Six pairs in 12 levels of a rectangular box, with constant pairing

A grain has 12 twofold levels at ε₁, …, ε₁₂ = 0, 0.4, 0.6, 1.3, 4.8, 5, 5.9, 6, 7.3, 7.7, 8.8, 11. With b_i† creating a pair in level i and n_i = b_i†b_i = 0 or 1, H = Σ 2ε_i n_i − Σ G_ij b_i†b_j, where G_ij = 0.2 for all i and j. Bound the lowest energy E of 12 electrons that are all paired (924 states).

Bounds are rounded outwards (lower ones down, upper ones up). Gaps come from the printed numbers.

The best single filling of six levels gives E ≤ 24.2 − 1.2 = 23. Second-order perturbation theory lowers that by 0.2²/1.8 + 0.2²/2 + 0.2²/2.2 + 0.2²/2.4 + … (36 terms) ≈ 0.196, to 22.804, which the bounds below show to be over E. ⟨H⟩ is linear in the positive matrix P_ij = ⟨b_i†b_j⟩ of trace 6, and a single pair's energies are ≥ −0.39, 0.55, 1.07, 2.43, …, so E ≥ 6·(−0.39) = −2.34. Yang's cap of 6·7/12 = 7/2 on P's eigenvalues gives E ≥ (7/2)·(−0.39) + (5/2)·0.55 ≥ 0.01.

Projected BCS gives E ≤ 22.7239 and diagonalization gives E ≤ 22.7111, a gain of 0.2889 on the single filling, and gaps are shares of that. Minimizing ⟨H⟩ under more and more conditions that every state obeys (⪰ 0 marks a Gram matrix) gives lower bounds:
(1) P ⪰ 0, ⟨n_i⟩ ≤ 1 and Σ⟨n_i⟩ = 6 (78 moments, 30 ms): E ≥ 15.1137, gap 2630%. This optimum has |P(1,2)| = 1.00, above √((1 − ⟨n₁⟩)(1 − ⟨n₂⟩)) = √((1 − 1.00)(1 − 1.00)), which (2) forbids.
(2) Holes, ⟨b_i b_j†⟩ ⪰ 0 (78 moments, 30 ms): E ≥ 22.6981, gap 4.5%.
(3) Positive density matrices for all 66 sets of two levels (144 moments, 0.2 s): E ≥ 22.6981, no gain to these digits.
(4) ⟨n_i n_j⟩ ⪰ 0 and Σ_j ⟨n_i n_j⟩ = 6⟨n_i⟩ (144 moments, 0.2 s): E ≥ 22.7049, gap 2.1%.
(5) The 24 matrices ⟨m b_i†b_j + (1 − m) b_j b_i†⟩ ⪰ 0, with m = n_k or 1 − n_k and i, j ≠ k (144 moments, 0.3 s): E ≥ 22.7049, no gain to these digits.
(6) Both halves of (5) separately, with Σ_(k≠i,j) ⟨n_k b_i†b_j⟩ = 5 P_ij for i ≠ j (804 moments, 0.9 s): E ≥ 22.7077, gap 1.2%.
At (5), dropping (2) gives 22.6901, (3) gives 22.6981 and (4) gives 22.6990.

Some of the moments at some of these optima (uncertified), beside the trial states':
optimum | (1) | (2) | (4) | (6) | projected BCS | diagonalization
⟨n₁⟩ | 1.00 | 1.00 | 1.00 | 1.00 | 1.00 | 1.00
⟨n₃⟩ | 1.00 | 1.00 | 1.00 | 1.00 | 1.00 | 1.00
⟨n₄⟩ | 1.00 | 1.00 | 1.00 | 1.00 | 1.00 | 1.00
⟨n₅⟩ | 0.98 | 0.95 | 0.96 | 0.96 | 0.96 | 0.96
⟨n₆⟩ | 0.60 | 0.93 | 0.94 | 0.94 | 0.95 | 0.94
⟨n₇⟩ | 0.16 | 0.06 | 0.05 | 0.05 | 0.04 | 0.05
⟨n₈⟩ | 0.14 | 0.05 | 0.04 | 0.04 | 0.04 | 0.04
⟨n₉⟩ | 0.05 | 0.01 | 0.01 | 0.01 | 0.01 | 0.01
⟨n₁₀⟩ | 0.04 | 0.01 | 0.01 | 0.01 | 0.01 | 0.01
⟨n₁₂⟩ | 0.01 | 0.002 | 0.002 | 0.002 | 0.002 | 0.002
P(6,1) | 0.78 | 0.01 | 0.01 | 0.01 | 0.01 | 0.01
P(6,5) | 0.77 | 0.06 | 0.05 | 0.05 | 0.04 | 0.05
P(6,7) | 0.31 | 0.18 | 0.17 | 0.16 | 0.14 | 0.16
P(6,8) | 0.29 | 0.16 | 0.15 | 0.15 | 0.13 | 0.15
P(6,12) | 0.08 | 0.03 | 0.03 | 0.03 | 0.03 | 0.03
P's top eigenvalue | 6.00 | 1.16 | 1.14 | 1.13 | 1.12 | 1.13

In all, E is 22.7077 to 22.7111, with the lower bound from step (6), whose own certificate isn't printed. Other sectors are bounded by separate runs of step (6) and of the trial states. A single electron added to level 7 blocks it and brings ε = 5.9, for an energy of 28.7146 to 28.7158, while 6 pairs have 22.7077 to 22.7111 and 7 have 34.1257 to 34.1318. The first minus the mean of the other two, an odd–even difference, is 0.2931 to 0.2991, so an unpaired electron in this level costs energy.